10 + 5 unequal charges on the sphere S³ with the long-range repulsion −r

15 classical particles lie on the unit sphere in ℝ⁴: 10 of kind A with charge q = 1 and 5 of kind B with charge q = 3. A pair at chord distance r has the energy qq′ times −r. Enclose the lowest total energy E₀.

Bounds are rounded outwards (lower ones down, upper ones up). Unless stated otherwise, gaps come from the printed bounds.

With t = x·y = 1 − r²/2, two unit charges have f(t) = −(2 − 2t)^(1/2). The zonal polynomials of S³ are P₁ = t, P₂ = (4t² − 1)/3, P₃ = 2t³ − t, P₄ = (16t⁴ − 12t² + 1)/5, … By the addition theorem, Σ_ij z_i z_j P_k(t_ij) ≥ 0 for any weights z.

First take z = q. Then any h = Σ c_k P_k ≤ f with c₁, c₂, … ≥ 0 gives E₀ ≥ [625c₀ − 55h(1)]/2, as Σq = 25 and Σq² = 55. That is the Delsarte–Yudin problem for M = 125/11 ≈ 11.364 equal particles. If their low multipoles vanished, a particle's partners would have Σ t^j = M⟨t^j⟩ − 1, with the uniform average ⟨t^j⟩, that is −1, 1.8409, −1, 0.4205, … The best h of degree m touches f at the nodes t of their Gauss or Radau rule, with weights w, and proves 27.5 Σ w f. The table uses the unrounded t and w.
m | t (w) | f(t) | lower bound
1 | −0.096 (10.36) | −1.481 | −422.05
2 | −1 (1.77), 0.090 (8.59) | −2.000, −1.349 | −416.24
3 | −0.669 (3.52), 0.198 (6.85) | −1.827, −1.267 | −415.225

A single h touches f at the same t for all pairs, whatever their charges. Instead give pairs of the kinds a and b their own h_ab = c_ab + Σ G_k[a, b] P_k ≤ f. If the matrices G_k are positive semidefinite, each multipole term T_k = ½ Σ_ij q_i q_j G_k[a_i, a_j] P_k(t_ij) is nonnegative, and E is a constant plus Σ_pairs qq′(f − h_ab) + Σ T_k. A certificate of degree 4, checked in interval arithmetic, is
h_AA = −1.362751 + 0.76298 P₁ + 0.16868 P₂ + 0.0609 P₃ + 0.01795 P₄
h_AB = −1.369279 + 0.74123 P₁ + 0.1373 P₂ + 0.02991 P₃ + 0.0006 P₄
h_BB = −1.376994 + 0.72011 P₁ + 0.11176 P₂ + 0.01469 P₃ + 0.00003 P₄
The G_k pass an exact positivity test, with determinants 7.6×10⁻⁶, 3.9×10⁻⁷, 1.3×10⁻⁸, 1.8×10⁻⁷. The constant is qq′c_ab for each pair, less ½q² Σ_k G_k[a, a] for each particle:
E₀ ≥ 45 × (−1.362751) + 150 × (−1.369279) + 90 × (−1.376994) − 5 × 1.01051 − 22.5 × 0.84659 = −414.74593.

Semidefinite programs give the best certificates. The middle columns are the dual optimum's nearest shell with at least 0.05 partners, as t (partners), and are uncertified.
degree | A around A | A around B | B around B | lower bound | seconds
1 | 0.015 (9) | −0.079 (10) | −0.181 (4) | −421.85 | 0.08
2 | 0.269 (8.08) | 0.113 (7.6) | −0.062 (3.76) | −416.00 | 0.1
4 | 0.532 (4.8) | 0.21 (6.07) | −0.034 (3.63) | −414.745 | 0.2
5 | 0.528 (4.98) | 0.231 (5.35) | −0.013 (3.63) | −414.6941 | 0.2
9 | 0.528 (4.96) | 0.232 (5.38) | −0.014 (3.62) | −414.6941 | 0.3
16 | 0.528 (4.96) | 0.232 (5.38) | −0.014 (3.62) | −414.6941 | 0.6

The best of 800 numerical descents has its nearest pairs in these ranges (up to four in a row).
pairs | t (partners) | energy of all such pairs
A around A | 0.67 to 0.57 (2.6), 0.4 (0.8), 0.24 (0.8), −0.11 to −0.13 (1.2) | −61.77346
A around B | 0.28 to 0.19 (5.6), 0.1 (0.8), −0.27 (0.8), −0.55 (0.8) | −214.57576
B around B | −0.001 to −0.08 (3.2), −0.87 (0.8) | −138.28494
So −414.6941 ≤ E₀ ≤ −414.6341. Relative to the correlation energy (the 27.57 saved over random positions), the gap is 2.1% with a single h of degree 3, and with matrices 26% at degree 1, 5.0% at 2, 0.40% at 4, 0.22% at 5, 0.22% at 9 and 0.22% at 16.

From unrounded values, the last gap comes from T₅ (25%), f − h on AA pairs (24%), f − h on AB pairs (24%), T₄ (11%) and other terms, each no larger (16% in all). In the degree-16 certificate, the top eigenvectors of G₁, G₂, …, times the charges, weight a B 2.91, 2.39, 1.32, −0.04 times as much as an A, against the charge ratio 3.